Six bosons on Haldane's sphere at 2l = 5 with softened Coulomb repulsion

N = 6 bosons share the 6 orbitals of one Landau level on a sphere, a finite shell with l = 5/2. That is one flux quantum above the value 2l = N − 2 of the Moore–Read ν = 1 state. With n_m the number of pairs of angular momentum 2l − m (m even), and Haldane's pseudopotentials V_m as coefficients,
H = 0.4065 n₀ + 0.3203 n₂ + 0.2886 n₄.
These are the rounded values for 1/√(r² + 4) (in units of e²/εℓ) in the n = 0 Landau level, with r the chord in magnetic lengths ℓ and radius √(5/2). There is no neutralizing background. Bound the ground-state energy E.

Bounds are rounded outwards (lower ones down, upper ones up), and the certificate's constant down. Gaps come from the printed numbers.

The 3 numbers n_m ≥ 0 sum to 15. Spread evenly over the pair states they give 5.414, the mean energy of all 462 states. The occupations 300003 of the L_z orbitals give E ≤ 5.125. An unrestricted condensate (40 ms) gives E ≤ 5.231. The best vector in 32 occupation states (8 ms) gives E ≤ 5.002. Gaps to the best upper bound are given as shares of the 0.412 gained below that mean.

Minimizing ⟨H⟩ over mean n_m, under conditions that every state obeys, bounds E from below. The rank-k density multipole has the square G_k = 6 + 2 Σ R_k(m) n_m ≥ 0, where the 6j symbol in R_k(m) = 6(−1)^m{5/2 5/2 5−m; 5/2 5/2 k} makes it a polynomial in x = (5 − m)(6 − m)/17.5 − 1: R₁ = x, R₂ = (105 x² + 6 x − 35)/64.
With G₁ alone, the minimum 4.948 has n₀ = 5/3 and n₂ = 40/3, where R₁ ≈ 0.714, −0.314 and G₁ = 0. Dually, with rounded multipliers, every V_m ≥ 0.3466 + 0.0838 R₁, and Σ R_k n_m ≥ −3, so E ≥ 15·0.3466 − 3·0.0838 ≥ 4.947.
With G₁ and G₂ alone, the minimum 4.968 has n₀ = 50/21, n₂ = 34/3 and n₄ = 9/7, where R₂ ≈ 0.357, −0.414, 0.657 and G₁ = G₂ = 0. Dually, again with rounded multipliers, every V_m ≥ 0.3485 + 0.0757 R₁ + 0.0108 R₂, so E ≥ 15·0.3485 − 3·0.0865 ≥ 4.968.
Each row gives the bound, and the multipole that its minimum violates most, both from unrounded n_m.
conditions | E ≥ | gap | worst multipole | time
G_k, k ≤ 1 | 4.948 | 13% | G₂ = −3.9 | <1 ms
G_k, k ≤ 2 | 4.968 | 8.3% | all ≥ 0 | <1 ms
Onsager's choice, subtracting the potential's own multipole expansion, gives 4.959 (gap 10%).

A rounded certificate for the full linear program subtracts
0.038 G₁ + 0.005 G₂
from H, leaving the constant −0.25800 and pair energies ≥ 0.34832. So E ≥ 15·0.34832 − 0.25800 ≥ 4.966. The best trial state's excess of 0.036 over that sits, by unrounded values, in G₂ (64%), G₁ (25%) and n₄ (8%), with the other 3% in smaller terms. The unrounded certificate, which isn't printed, proves the stronger 4.968.

In all, 4.968 ≤ E ≤ 5.002, with the lower bound from the unrounded certificate.

The mean n_m at each optimum, and the structure factor from all the unrounded n_m (uncertified):
m | x | spread evenly | linear program | best trial
0 | 0.71 | 7.86 | 2.38 | 3.28
2 | −0.31 | 5.00 | 11.33 | 9.02
4 | −0.89 | 2.14 | 1.29 | 2.70
G_k/6 for k = 1, …, 5, linear program: 0, 0, 2.38, 2.67, 1.76.
Best trial: 0.04, 0.74, 1.98, 2.26, 2.00.

Adding ⟨H⟩ ≤ 5.002 and extremizing each quantity proves that every ground state has 2.38 ≤ ⟨n₀⟩ ≤ 3.52, 8.16 ≤ ⟨n₂⟩ ≤ 11.34, 12.60 ≤ ⟨G₄⟩ ≤ 16.00 and G₁ ≤ 0.873. As L(L + 1) = 8.75 G₁, its angular momentum is L ≤ 2, out of a possible 15.